3 spin-polarized fermions with linear forces in 3D

In the 3D continuum (ħ = 1), 3 spin-polarized fermions have H = Σ pᵢ²/2 + Σ rᵢⱼ, with 3 pairs. Bound the lowest energy E at zero total momentum.

Final and intermediate bounds are rounded outwards (lower ones down, upper ones up), with their coefficients rounded in the safe direction. Gaps come from the printed numbers.

1. Hall and Post's identity. At zero total momentum Σ pᵢ² = Σ (pᵢ − pⱼ)²/3, so H is 2/3 of a sum over pairs of h = −∇² + 3r/2. All 3 pairs are odd in r.

2. A Coulomb envelope. Positive powers of r are convex in 1/r, so they lie above their tangents, and −∇² − g/r ≥ −g²/(2ℓ + 2)² at angular momentum ℓ.
Touching at r = 1.75, h ≥ −∇² + 5.25 − 4.59375/r ≥ 5.25 − 4.59375²/16 ≥ 3.9310 for odd pairs.
So E ≥ 2·3.9310 = 7.862.

3. Local energies. If φu > 0 and Q = r(h − ε)(φu)/φ ≥ 0, then h ≥ ε at that angular momentum, by Barta's inequality. The polynomial u is the series solution of Q = 0, cut off and rounded down.
Odd pairs are lowest at ℓ = 1.
ε = 4.0, φ = r·exp(−1.4r): Q = −ru″ − (4 − 2.8r)u′ + (5.6 − 5.96r + 1.5r²)u.
Then u = 1 + 1.4r gives Q ≥ 5.8r − 6.85r² + 2.1r³ ≥ 0, as 6.85² ≤ 4·5.8·2.1.
ε = 4.20, φ = r·exp(−1.8r): Q = −ru″ − (4 − 3.6r)u′ + (7.2 − 7.44r + 1.5r²)u.
Then u = 1 + 1.8r + 1.2r² gives Q ≥ 5.388r² − 6.228r³ + 1.8r⁴ ≥ 0, as 6.228² ≤ 4·5.388·1.8.
ε = 4.31, φ = r·exp(−2.5r): Q = −ru″ − (4 − 5r)u′ + (10 − 10.56r + 1.5r²)u.
Then u = 1 + 2.5r + 2.69r² + 1.60r³ + 0.547r⁴ gives Q ≥ 0.04r + 0.1r² + 0.0276r³ + 3.549r⁴ − 3.377r⁵ + 0.8205r⁶ ≥ 0, as 3.377² ≤ 4·3.549·0.8205.
ε = 4.377, φ = r·exp(−3r): Q = −ru″ − (4 − 6r)u′ + (12 − 13.377r + 1.5r²)u.
Then u = 1 + 3r + 4.062r² + 3.269r³ + 1.722r⁴ + 0.6088r⁵ + 0.1377r⁶ gives Q ≥ 0.003r + 0.015r² + 0.016626r³ + 0.003587r⁴ + 0.002106r⁵ + 1.0486r⁶ − 0.92882r⁷ + 0.20655r⁸ ≥ 0, as 0.92882² ≤ 4·1.0486·0.20655.
The first polynomial gives E ≥ 2·4.0 = 8, and the last E ≥ 2·4.377 = 8.754.

4. A trial state. Fill the unit oscillator's orbitals, labelled by Cartesian quanta: (0,0,0) (1,0,0) (0,1,0) for all spins parallel. The pair distribution follows from the form factors ⟨a|e^(ik·r)|b⟩, quoted without e^(−x/2), where x = k²/2. Each mode contributes the Laguerre polynomial Lₙ(y) on the diagonal, and the squared modulus (m!/n!)y^(n−m)[Lₘ^(n−m)(y)]² between m < n quanta, with y half the square of that component of k. The squared form factors between different orbitals average to x/3 for (0,0,0)(1,0,0), (0,0,0)(0,1,0); x²/15 for (1,0,0)(0,1,0).
Averaged over directions, the square of the diagonal form factors' sum is 9 − 4x + 8x²/15.
Exchange removes the sum of all squared moduli, 3 + 8x²/15.
Halving the rest, Σ⟨e^(ik·rᵢⱼ)⟩ = (3 − 2x)e^(−x). By Fourier transformation, xʲe^(−x) adds to ⟨rˢ⟩ the Gaussian's value times (−s/2)(1 − s/2)…(j − 1 − s/2).
In Σ⟨rᵢⱼ⟩ the powers of x count as 1, −1/2 times 2√(2/π), which gives (3 + 1)·2√(2/π) ≤ 6.3831.
No particle can lose a quantum, so the centre of mass is in its ground state, and the relative motion has the oscillator energy 2 + 3 = 5, half of it kinetic.

5. The upper bound. Stretching that state by t gives ⟨H⟩ ≤ 5/(2t²) + 6.3831t. At t = 0.92, E ≤ 8.827.

Result: 8.754 ≤ E ≤ 8.827. Relative to the trial state's kinetic energy, (5/2)/0.92² ≈ 2.95, the gaps are 32.7% (Coulomb envelope), 28.0% (first polynomial) and 2.5% (last polynomial). The pair's numerical solution, which guided each ε, would give 8.809 (uncertified).

Second case. 3 fermions (2 up, 1 down) have H = Σ pᵢ²/2 + Σ rᵢⱼ, with 3 pairs.

1. Hall and Post's identity. At zero total momentum Σ pᵢ² = Σ (pᵢ − pⱼ)²/3, so H is 2/3 of a sum over pairs of h = −∇² + 3r/2. Total spin at least 1/2 makes at least 3·3·1/8 + 3/8 = 3/2 of the 3 pairs triplets on average, and those are odd in r. Odd levels lie higher, so that least number is the worst case.

2. A Coulomb envelope.
Touching at r = 1.1, h ≥ −∇² + 3.3 − 1.815/r ≥ 3.3 − 1.815²/4 ≥ 2.4764 for even pairs.
Touching at r = 1.75, h ≥ −∇² + 5.25 − 4.59375/r ≥ 5.25 − 4.59375²/16 ≥ 3.9310 for odd pairs.
So E ≥ 2.4764 + 3.9310 ≥ 6.407.

3. Local energies.
Even pairs are lowest at ℓ = 0.
ε = 2.7, φ = exp(−1.3r): Q = −ru″ − (2 − 2.6r)u′ + (2.6 − 4.39r + 1.5r²)u.
Then u = 1 + 1.3r gives Q ≥ 2.37r − 4.21r² + 1.95r³ ≥ 0, as 4.21² ≤ 4·2.37·1.95.
ε = 2.86, φ = exp(−1.9r): Q = −ru″ − (2 − 3.8r)u′ + (3.8 − 6.47r + 1.5r²)u.
Then u = 1 + 1.9r + 1.3r² gives Q ≥ 0.17r + 4.02r² − 5.57r³ + 1.95r⁴ ≥ 0, as 5.57² ≤ 4·4.02·1.95.
ε = 2.97, φ = exp(−2.2r): Q = −ru″ − (2 − 4.4r)u′ + (4.4 − 7.81r + 1.5r²)u.
Then u = 1 + 2.2r + 1.92r² + 0.805r³ gives Q ≥ 0.03r + 0.002r² + 2.472r³ − 3.408r⁴ + 1.207r⁵ ≥ 0, as 3.408² ≤ 4·2.472·1.207.
Odd pairs are lowest at ℓ = 1.
ε = 4.0, φ = r·exp(−1.4r): Q = −ru″ − (4 − 2.8r)u′ + (5.6 − 5.96r + 1.5r²)u.
Then u = 1 + 1.4r gives Q ≥ 5.8r − 6.85r² + 2.1r³ ≥ 0, as 6.85² ≤ 4·5.8·2.1.
ε = 4.20, φ = r·exp(−1.8r): Q = −ru″ − (4 − 3.6r)u′ + (7.2 − 7.44r + 1.5r²)u.
Then u = 1 + 1.8r + 1.2r² gives Q ≥ 5.388r² − 6.228r³ + 1.8r⁴ ≥ 0, as 6.228² ≤ 4·5.388·1.8.
ε = 4.31, φ = r·exp(−2.5r): Q = −ru″ − (4 − 5r)u′ + (10 − 10.56r + 1.5r²)u.
Then u = 1 + 2.5r + 2.69r² + 1.60r³ + 0.547r⁴ gives Q ≥ 0.04r + 0.1r² + 0.0276r³ + 3.549r⁴ − 3.377r⁵ + 0.8205r⁶ ≥ 0, as 3.377² ≤ 4·3.549·0.8205.
The first polynomials give E ≥ 2.7 + 4.0 = 6.7, and the last E ≥ 2.97 + 4.31 = 7.28.

4. A trial state. Fill the unit oscillator's orbitals, labelled by Cartesian quanta: (0,0,0) (1,0,0) for spin up; (0,0,0) for spin down. The squared form factors between different orbitals average to x/3 for (0,0,0)(1,0,0).
Averaged over directions, the square of the diagonal form factors' sum is 9 − 2x + x²/5.
Exchange removes the sum of all squared moduli, 2 + x²/5 (spin up) and 1 (spin down).
Halving the rest, Σ⟨e^(ik·rᵢⱼ)⟩ = (3 − x)e^(−x).
In Σ⟨rᵢⱼ⟩ the powers of x count as 1, −1/2 times 2√(2/π), which gives (3 + 1/2)·2√(2/π) ≤ 5.5852.
No particle can lose a quantum, so the centre of mass is in its ground state, and the relative motion has the oscillator energy 1 + 3 = 4, half of it kinetic.

5. The upper bound. Stretching that state by t gives ⟨H⟩ ≤ 2/t² + 5.5852t. At t = 0.9, E ≤ 7.496.

Result: 7.28 ≤ E ≤ 7.496. Relative to the trial state's kinetic energy, 2/0.9² ≈ 2.47, the gaps are 44.1% (Coulomb envelope), 32.2% (first polynomial) and 8.7% (last polynomial). The pair's numerical solution would give 7.468 (uncertified).

Third case. 3 bosons have H = Σ pᵢ²/2 + Σ rᵢⱼ, with 3 pairs.

1. Hall and Post's identity. At zero total momentum Σ pᵢ² = Σ (pᵢ − pⱼ)²/3, so H is 2/3 of a sum over pairs of h = −∇² + 3r/2.

2. A Coulomb envelope.
Touching at r = 1.1, h ≥ −∇² + 3.3 − 1.815/r ≥ 3.3 − 1.815²/4 ≥ 2.4764.
So E ≥ 2·2.4764 ≥ 4.952.

3. Local energies.
ε = 2.7, φ = exp(−1.3r): Q = −ru″ − (2 − 2.6r)u′ + (2.6 − 4.39r + 1.5r²)u.
Then u = 1 + 1.3r gives Q ≥ 2.37r − 4.21r² + 1.95r³ ≥ 0, as 4.21² ≤ 4·2.37·1.95.
ε = 2.86, φ = exp(−1.9r): Q = −ru″ − (2 − 3.8r)u′ + (3.8 − 6.47r + 1.5r²)u.
Then u = 1 + 1.9r + 1.3r² gives Q ≥ 0.17r + 4.02r² − 5.57r³ + 1.95r⁴ ≥ 0, as 5.57² ≤ 4·4.02·1.95.
ε = 2.97, φ = exp(−2.2r): Q = −ru″ − (2 − 4.4r)u′ + (4.4 − 7.81r + 1.5r²)u.
Then u = 1 + 2.2r + 1.92r² + 0.805r³ gives Q ≥ 0.03r + 0.002r² + 2.472r³ − 3.408r⁴ + 1.207r⁵ ≥ 0, as 3.408² ≤ 4·2.472·1.207.
ε = 3.02, φ = exp(−2.5r): Q = −ru″ − (2 − 5r)u′ + (5 − 9.27r + 1.5r²)u.
Then u = 1 + 2.5r + 2.621r² + 1.47r³ + 0.4426r⁴ gives Q ≥ 0.004r + 0.00133r³ + 1.3696r⁴ − 1.8980r⁵ + 0.6639r⁶ ≥ 0, as 1.8980² ≤ 4·1.3696·0.6639.
The first polynomial gives E ≥ 2·2.7 = 5.4, and the last E ≥ 2·3.02 = 6.04.

4. A trial state. With all 3 in exp(−r²/2), the relative motion has the oscillator energy 3, half of it kinetic, and Σ⟨rᵢⱼ⟩ = 3·2√(2/π) ≤ 4.7874.

5. The upper bound. Stretching that state by t gives ⟨H⟩ ≤ 3/(2t²) + 4.7874t. At t = 0.86, E ≤ 6.146.

Result: 6.04 ≤ E ≤ 6.146. Relative to the trial state's kinetic energy, (3/2)/0.86² ≈ 2.03, the gaps are 58.8% (Coulomb envelope), 36.7% (first polynomial) and 5.2% (last polynomial). The pair's numerical solution would give 6.128 (uncertified).